Critical couplings of two, three and many bosons with the attraction e^(−r) + (1/r)e^(−2r)

In the 3D continuum (ħ = 1), N bosons have H = Σ pᵢ²/2 − gΣ v(rᵢⱼ), with v = e^(−r) + (1/r)e^(−2r). Let g(N) be the infimum of the g at which H takes negative values. Bound g(3), and compare with g(2).

Final and intermediate bounds are rounded outwards (lower ones down, upper ones up), with the terms of ⟨v⟩ rounded down and the closing ranges of g inwards. Gaps come from the printed bounds.

1. Reduction to a pair. Since Σ pᵢ² ≥ Σ (pᵢ − pⱼ)²/N, H is at least 2/N of a sum of two-body Hamiltonians with coupling Ng/2. So g(N) ≥ 2g(2)/N. As v ≥ 0, by Birman and Schwinger 1/g(2) is the largest eigenvalue of the s-wave kernel K = √v(r)·min(r, r′)·√v(r′) on r > 0. No eigenvalue is negative, so the largest lies between tr K²/tr K and √(tr K²) ≤ tr K.

2. The trace. tr K = ∫rv dr = 1 + 1/2 = 3/2, so g(2) ≥ 0.6666 and g(3) ≥ 2·0.6666/3 ≥ 0.444.

3. The trace of the square. tr K² = 2∫vI dr, where I = ∫₀ʳ s²v ds = 9/4 − (2 + 2r + r²)e^(−r) − (1/4 + r/2)e^(−2r). The 1/r terms give ∫Σ c·e^(−ar)dr/r = −Σ c ln a, as Σc = 0. Collecting equal exponents, tr K² = 2(9/4 − 7/4 − 11/12 − 1/8 − (9/4)·ln(2) + 2·ln(3) + (1/4)·ln(4)) ≈ 0.88510. So 1.062 ≤ 1/√(tr K²) ≤ g(2) ≤ tr K/tr K² ≤ 1.695, and g(3) ≥ 2·1.062/3 = 0.708.

4. Three bosons. In exp(−(1/4)(r₁₂ + r₁₃ + r₂₃)), integrating out the third particle gives r₁₂ the density (r²/7 + r³/14 + r⁴/84)e^(−r), so ⟨v⟩ ≥ 0.035714 + 0.026785 + 0.008928 + 0.015873 + 0.005291 + 0.000881 = 0.093472. By parts, the kinetic energy for each pair is (1/4)⟨1/r⟩ = 5/56, and ⟨H⟩ < 0 once g⟨v⟩ exceeds it. So g(3) ≤ (5/56)/0.093472 ≤ 0.956.

5. Many bosons. With all in e^(−0.6r), r₁₂ has the density (0.108r² + 0.1296r³ + 0.05184r⁴)e^(−1.2r), so ⟨v⟩ ≥ 0.020285 + 0.033194 + 0.024141 + 0.010546 + 0.007910 + 0.002966 = 0.099042. The relative kinetic energy is 0.18(N − 1), against gN(N − 1)⟨v⟩/2. So N·g(N) ≤ 0.36/0.099042 ≤ 3.635, while step 1 gives N·g(N) ≥ 2.124.

Result: 0.708 ≤ g(3) ≤ 0.956. Relative to the lower bound on g(2), 1.062, the gaps are 48.2% (trace) and 23.4% (trace of the square). For 0.956 < g < 1.062, three bind and two don't. For 0.606 < g < 0.708, six have negative energy and three don't. Numerically g(2) ≈ 1.108 (uncertified).

Second case. N bosons have H = Σ pᵢ²/2 − gΣ v(rᵢⱼ), with v = e^(−r) + (4/r)e^(−2r).

1. Reduction to a pair. As in the last case.

2. The trace. tr K = ∫rv dr = 1 + 2 = 3, so g(2) ≥ 0.3333 and g(3) ≥ 2·0.3333/3 = 0.2222.

3. The trace of the square. tr K² = 2∫vI dr, where I = ∫₀ʳ s²v ds = 3 − (2 + 2r + r²)e^(−r) − (1 + 2r)e^(−2r). Collecting equal exponents, tr K² = 2(3 − 7/4 − 11/3 − 2 − 12·ln(2) + 8·ln(3) + 4·ln(4)) ≈ 3.1993. So 0.5590 ≤ 1/√(tr K²) ≤ g(2) ≤ tr K/tr K² ≤ 0.9378, and g(3) ≥ 2·0.5590/3 = 559/1500 ≥ 0.3726.

4. Three bosons. In exp(−0.4(r₁₂ + r₁₃ + r₂₃)), integrating out the third particle gives r₁₂ the density (512r²/875 + 2048r³/4375 + 8192r⁴/65625)e^(−1.6r), so ⟨v⟩ ≥ 0.06658 + 0.06146 + 0.02521 + 0.18059 + 0.08026 + 0.01783 = 0.43193. By parts, the kinetic energy for each pair is 0.4⟨1/r⟩ = 8/35, and ⟨H⟩ < 0 once g⟨v⟩ exceeds it. So g(3) ≤ (8/35)/0.43193 ≤ 0.5292.

5. Many bosons. With all in e^(−r), r₁₂ has the density (r²/2 + r³ + 2r⁴/3)e^(−2r), so ⟨v⟩ ≥ 0.03703 + 0.07407 + 0.06584 + 0.125 + 0.125 + 0.0625 = 0.48944. The relative kinetic energy is (1/2)(N − 1), against gN(N − 1)⟨v⟩/2. So N·g(N) ≤ 1/0.48944 ≤ 2.044, while step 1 gives N·g(N) ≥ 1.118.

Result: 0.3726 ≤ g(3) ≤ 0.5292. Relative to the lower bound on g(2), 0.5590, the gaps are 54.9% (trace) and 28.0% (trace of the square). For 0.5292 < g < 0.5590, three bind and two don't. For 0.3407 < g < 0.3726, six have negative energy and three don't. Numerically g(2) ≈ 0.5897 (uncertified).

Third case. N bosons have H = Σ pᵢ²/2 − gΣ v(rᵢⱼ), with v = e^(−r) + (12/r)e^(−2r).

1. Reduction to a pair. As in the last case.

2. The trace. tr K = ∫rv dr = 1 + 6 = 7, so g(2) ≥ 0.1428 and g(3) ≥ 2·0.1428/3 = 0.0952.

3. The trace of the square. tr K² = 2∫vI dr, where I = ∫₀ʳ s²v ds = 5 − (2 + 2r + r²)e^(−r) − (3 + 6r)e^(−2r). Collecting equal exponents, tr K² = 2(5 − 7/4 − 11 − 18 − 60·ln(2) + 24·ln(3) + 36·ln(4)) ≈ 17.869. So 0.2365 ≤ 1/√(tr K²) ≤ g(2) ≤ tr K/tr K² ≤ 0.3918, and g(3) ≥ 2·0.2365/3 = 473/3000 ≥ 0.1576.

4. Three bosons. In exp(−(2/3)(r₁₂ + r₁₃ + r₂₃)), integrating out the third particle gives r₁₂ the density (512r²/189 + 2048r³/567 + 8192r⁴/5103)e^(−8r/3), so ⟨v⟩ ≥ 0.1099 + 0.1198 + 0.0581 + 1.4927 + 0.8529 + 0.2437 = 2.8771. By parts, the kinetic energy for each pair is (2/3)⟨1/r⟩ = 40/63, and ⟨H⟩ < 0 once g⟨v⟩ exceeds it. So g(3) ≤ (40/63)/2.8771 ≤ 0.2207.

5. Many bosons. With all in e^(−5r/3), r₁₂ has the density (125r²/54 + 625r³/81 + 6250r⁴/729)e^(−10r/3), so ⟨v⟩ ≥ 0.0568 + 0.1312 + 0.1346 + 0.9765 + 1.2207 + 0.7629 = 3.2827. The relative kinetic energy is (25/18)(N − 1), against gN(N − 1)⟨v⟩/2. So N·g(N) ≤ (25/9)/3.2827 ≤ 0.8462, while step 1 gives N·g(N) ≥ 0.473.

Result: 0.1576 ≤ g(3) ≤ 0.2207. Relative to the lower bound on g(2), 0.2365, the gaps are 53.1% (trace) and 26.7% (trace of the square). For 0.2207 < g < 0.2365, three bind and two don't. For 0.1411 < g < 0.1576, six have negative energy and three don't. Numerically g(2) ≈ 0.2483 (uncertified).